The ground-state spin of Cr₈V as a ring of 9

Sites 1…8 are Cr³⁺ (s = 3/2); site 9 is V⁴⁺ (s = 1/2). H = Σ J Sᵢ·Sⱼ over 9 bonds (model values, cm⁻¹):
J = 12 on 1–2, 2–3, 3–4, 4–5, 5–6, 6–7, 7–8
J = 2 on 1–9, 8–9
Without diagonalizing, which total spin from 1/2 to 25/2 has the least energy E(S)? M is the total Sᶻ.

Bounds are rounded outwards (lower ones down, upper ones up) unless marked “about”. Differences and the percentage come from the printed bounds.

Lieb–Mattis fails on the loop 1–2–3–4–5–6–7–8–9–1, with its 9 antiferromagnetic bonds. A best collinear state turns 2, 4, 6, 8 down and frustrates 1–9, for an energy −192 + 2×1.5 = −189 and |M| = 1/2.

S(A) sums the spins on the sites A, and a ⊗ b → c gives the sizes of two spins and of their sum. In a coupled state Sᵢ acts as gᵢS(A) (projection theorem), with g = 1 at first. Joining A to B adds the energy K times the product S(A)·S(B), where K = Σ J gᵢgⱼ over the bonds between them:
  Align S(1,3) to 3: g = 1/2.
  Align S(6,8) to 3: g = 1/2.
  S(6,8) with S₇, 3 ⊗ 3/2 → 3/2: product (3.75 − 12 − 3.75)/2 = −6, K = 2×12×(1/2) = 12, energy −72; g scales by (12 − 6)/3.75 = 8/5 and −3/5.
  S(1,3) with S₂, 3 ⊗ 3/2 → 3/2: product (3.75 − 12 − 3.75)/2 = −6, K = 2×12×(1/2) = 12, energy −72; g scales by (12 − 6)/3.75 = 8/5 and −3/5.
  S₄ with S(6,7,8), 3/2 ⊗ 3/2 → 3: product (12 − 3.75 − 3.75)/2 = 2.25, K = 0, energy 0; g scales by 1/2 and 1/2.
  S(1,2,3) with S₅, 3/2 ⊗ 3/2 → 3: product (12 − 3.75 − 3.75)/2 = 2.25, K = 0, energy 0; g scales by 1/2 and 1/2.
  S(1,2,3,5) with S(4,6,7,8), 3 ⊗ 3 → 0: product (0 − 12 − 12)/2 = −12, K = 2×12×(2/5)×(1/2) + 12×(1/2)×(1/2) = 7.8, energy −93.6.
So min E ≤ −2×72 − 93.6 = −237.6, with S = 1/2 carried by S₉. A matrix-product state certifies E(1/2) ≤ −244.64. Any sector with a lower bound above that is out.

Split H − 19M into solvable pieces, whose minima add up to a lower bound. M′ is a piece's own M:
  3 S₁·S₂ − 3M′ is least at 3/2 ⊗ 3/2 → 0: 3×(−3.75) − 3×0 = −11.25; likewise S₇·S₈
  7 S₃·S₄ − 7M′ is least at 3/2 ⊗ 3/2 → 0: 7×(−3.75) − 7×0 = −26.25; likewise S₅·S₆
  12 S₄·S₅ − 12M′ is least at 3/2 ⊗ 3/2 → 0: 12×(−3.75) − 12×0 = −45
  2 S₁·S(2,9) − 4M′ is least at 3/2 ⊗ 2 → 3/2: 2×(−3) − 4×(3/2) = −12; likewise S₈·S(7,9)
  7 S₂·S(1,3) − 12M′ is least at 3/2 ⊗ 3 → 3/2: 7×(−6) − 12×(3/2) = −60; likewise S₇·S(6,8)
  5 S₃·S(2,4) is least at 3/2 ⊗ 3 → 3/2: 5×(−6) = −30; likewise S₆·S(5,7)
Bonds in several pieces get their full J: 7 + 3 + 2 = 12 on 1–2; 7 + 5 = 12 on 2–3, 3–4 (and bonds equivalent by symmetry). The pieces' fields total 12 + 4 + 3 = 19 on 1, 2, 7, 8; 12 + 7 = 19 on 3, 4, 5, 6; 2×4 = 8 on 9. The field missing on single spins costs at most 11×(1/2) = 5.5. The sum is −2×11.25 − 2×26.25 − 45 − 2×12 − 2×60 − 2×30 − 5.5 = −329.5, so at M = S, E(S) ≥ −329.5 + 19S. That reaches −244.64 at S ≈ 4.47, and excludes S ≥ 9/2.

A moment bound minimizes ⟨H⟩ requiring only ⟨O†O⟩ ≥ 0 for spin polynomials O of a given degree (at degree 3, scalars and vectors on connected sites), and that S² acts as S(S+1) in the moments used. Optimality adds two facts about a sector's lowest state: ⟨[H, Sᵢ·Sⱼ×Sₖ]⟩ = 0, and ⟨[O, [H, O]]⟩ ≥ 0 for O = Σ c Sᵢ·Sⱼ. Certified bounds on E(S) (costs are for S = 1/2), with a dash where one wasn't run:
S | multiplets | degree 1 (20 moments, <0.1 s) ≥ | degree 2 (346, 0.5 s) ≥ | + optimality (346, 0.9 s) ≥ | + degree 3 (735, 2 s) ≥ | trial ≤
1/2 | 1364 | −315.38 | −246.08 | −245.63 | −244.91 | −244.64
3/2 | 2400 | −311.80 | −242.73 | −242.24 | −241.47 | −241.06
5/2 | 2905 | −304.88 | −235.51 | – | – | –
7/2 | 2856 | −293.77 | −221.45 | – | – | –
9/2 | 2395 | −277.42 | −199.95 | – | – | –
The spins not listed are already excluded.

Degree 1 removes none; degree 2 removes S = 3/2, 5/2 and 7/2. E(1/2) is enclosed to 0.27 cm⁻¹ (0.11% of 244.64). So the ground state has S = 1/2, as the collinear state suggests. The lowest level of another spin lies between −241.47 + 244.64 = 3.17 and −241.06 + 244.91 = 3.85 cm⁻¹ higher. In H − hM, no higher spin crosses before h = 3.17 cm⁻¹, about 3.4 T at g = 2 (0.9337 cm⁻¹ per tesla).

Uncertified, symmetrized ⟨Sᵢ·Sⱼ⟩ at S = 1/2 in the last relaxation (trial state in brackets), for one bond of each symmetry class: −3.18 (−3.20) on 1–2, −0.28 (−0.09) on 1–9, −2.68 (−2.67) on 2–3, −2.93 (−2.94) on 3–4, −2.74 (−2.74) on 4–5.